Consistent marginals for a spin-(½, ½, 1, ½) Heisenberg strip with four sites, one triangle and one hexagon per cell

Each cell n ∈ ℤ has spins aₙ, bₙ, cₙ and dₙ of lengths ½, ½, 1 and ½ (ħ = 1), and

H = Σₙ [aₙ·bₙ + bₙ·dₙ + aₙ·dₙ + bₙ·bₙ₊₁ + cₙ·aₙ₊₁ + dₙ·cₙ₊₁].

Bound the ground-state energy per cell, e, by requiring a cluster's density matrix to look translation invariant.

Gaps and percentages come from the printed, rounded numbers, unless stated otherwise.

On the consecutive sites a₁, b₁, c₁, d₁, a₂, b₂, c₂, d₂ (written a₁…d₂), sharing each term equally among its copies gives

K = (1/2) (a₁·b₁ + a₂·b₂ + b₁·d₁ + b₂·d₂ + a₁·d₁ + a₂·d₂) + b₁·b₂ + c₁·a₂ + d₁·c₂,

whose translates add up to H. The lowest sectors of K begin at −3.0601 for total spin 0 (19 multiplets), −3.050 for 1 (43) and −2.990 for 2 (40). So e ≥ −3.0601 (bounds are verified and rounded outwards). Averaged over translations, the true state has the same reduced density matrix (marginal) on a₁…d₁ and a₂…d₂, and minimizing ⟨K⟩ under that condition raises the bound to −2.9945. To see what matters, each row below requires one more operator to have the same mean on all its copies in the cluster. Each was picked for its gain and simplicity, from up to 13 tried at that step.

operator | copies' means in the previous optimal density matrix | e ≥ | part of the full gain so far | lost if only this row is dropped (from unrounded values)
aₙ·bₙ | −0.37, −0.01 | −3.0052 | 84% | 10%
bₙ·dₙ | −0.056, −0.136 | −2.9986 | 94% | 10%
cₙ·dₙ | 0.36, −0.53 | −2.9946 | 99.8% | 6%

The multipliers of these conditions add terms that cancel between translates. Rounded, they give the certificate

K′ = 0.36 a₁·b₁ + 0.64 a₂·b₂ + 0.64 b₁·d₁ + 0.36 b₂·d₂ + 0.5 a₁·d₁ + 0.5 a₂·d₂ + b₁·b₂ + c₁·a₂ + d₁·c₂ + 0.01 c₁·d₁ − 0.01 c₂·d₂.

The lowest sectors of K′ begin at −2.992 for total spin 0, −2.990 for 1 and −2.996201 for 2. So e ≥ −2.99621. The last row's −2.9946 uses the multipliers before rounding, and the full −2.9945 uses all the conditions, in separate certificates.

Matrix-product states of bond dimension χ give e ≤ −1.988 (χ = 2), −2.481 (χ = 4), −2.635 (χ = 8), −2.665 (χ = 16) and −2.676 (χ = 32). The best product state found has −1.625, so the correlation energy is about 1.051. The table's three lower bounds impose no condition, equal means for the terms of H, and equal marginals. The gap from the third to −2.676 is given relative to the correlation energy.

best cluster tried of each length | states | no condition | terms of H | marginals | gap | time
a₁…c₂ | 288 | −3.090 | −3.080 | −3.079 | 38% | 0.2 s
a₁…d₂ | 576 | −3.0601 | −2.9986 | −2.9945 | 30% | 0.2 s
b₁…b₃ | 1152 | −3.048 | −2.869 | −2.847 | 16% | 0.4 s
a₁…b₃ | 2304 | −2.913 | −2.789 | −2.770 | 8.9% | 1 s
d₁…b₄ | 4608 | −2.903 | −2.785 | −2.761 | 8.1% | 6 s

Hence −2.761 ≤ e ≤ −2.676. The lower bound comes from the marginals on d₁…b₄, by a separate certificate that is not printed. On d₁…b₄, operators outside H close 22% of the gap left at −2.785.

uncertified mean | optimum on 8 spins | on 11 | trial state
aₙ·bₙ | −0.091 | −0.141 | −0.167
bₙ·dₙ | −0.091 | −0.142 | −0.166
aₙ·dₙ | −0.203 | −0.158 | −0.089
bₙ·bₙ₊₁ | −0.697 | −0.449 | −0.384
cₙ·aₙ₊₁ | −0.956 | −0.936 | −0.936
dₙ·cₙ₊₁ | −0.956 | −0.935 | −0.935
cₙ·dₙ | 0.045 | 0.043 | 0.068

The optimum has entropy 2.40 bits on a₁…d₂ but 4.33 on a₁…d₁, a drop that no translation-invariant state can have. On d₁…b₄ the drop is 0.68 bits.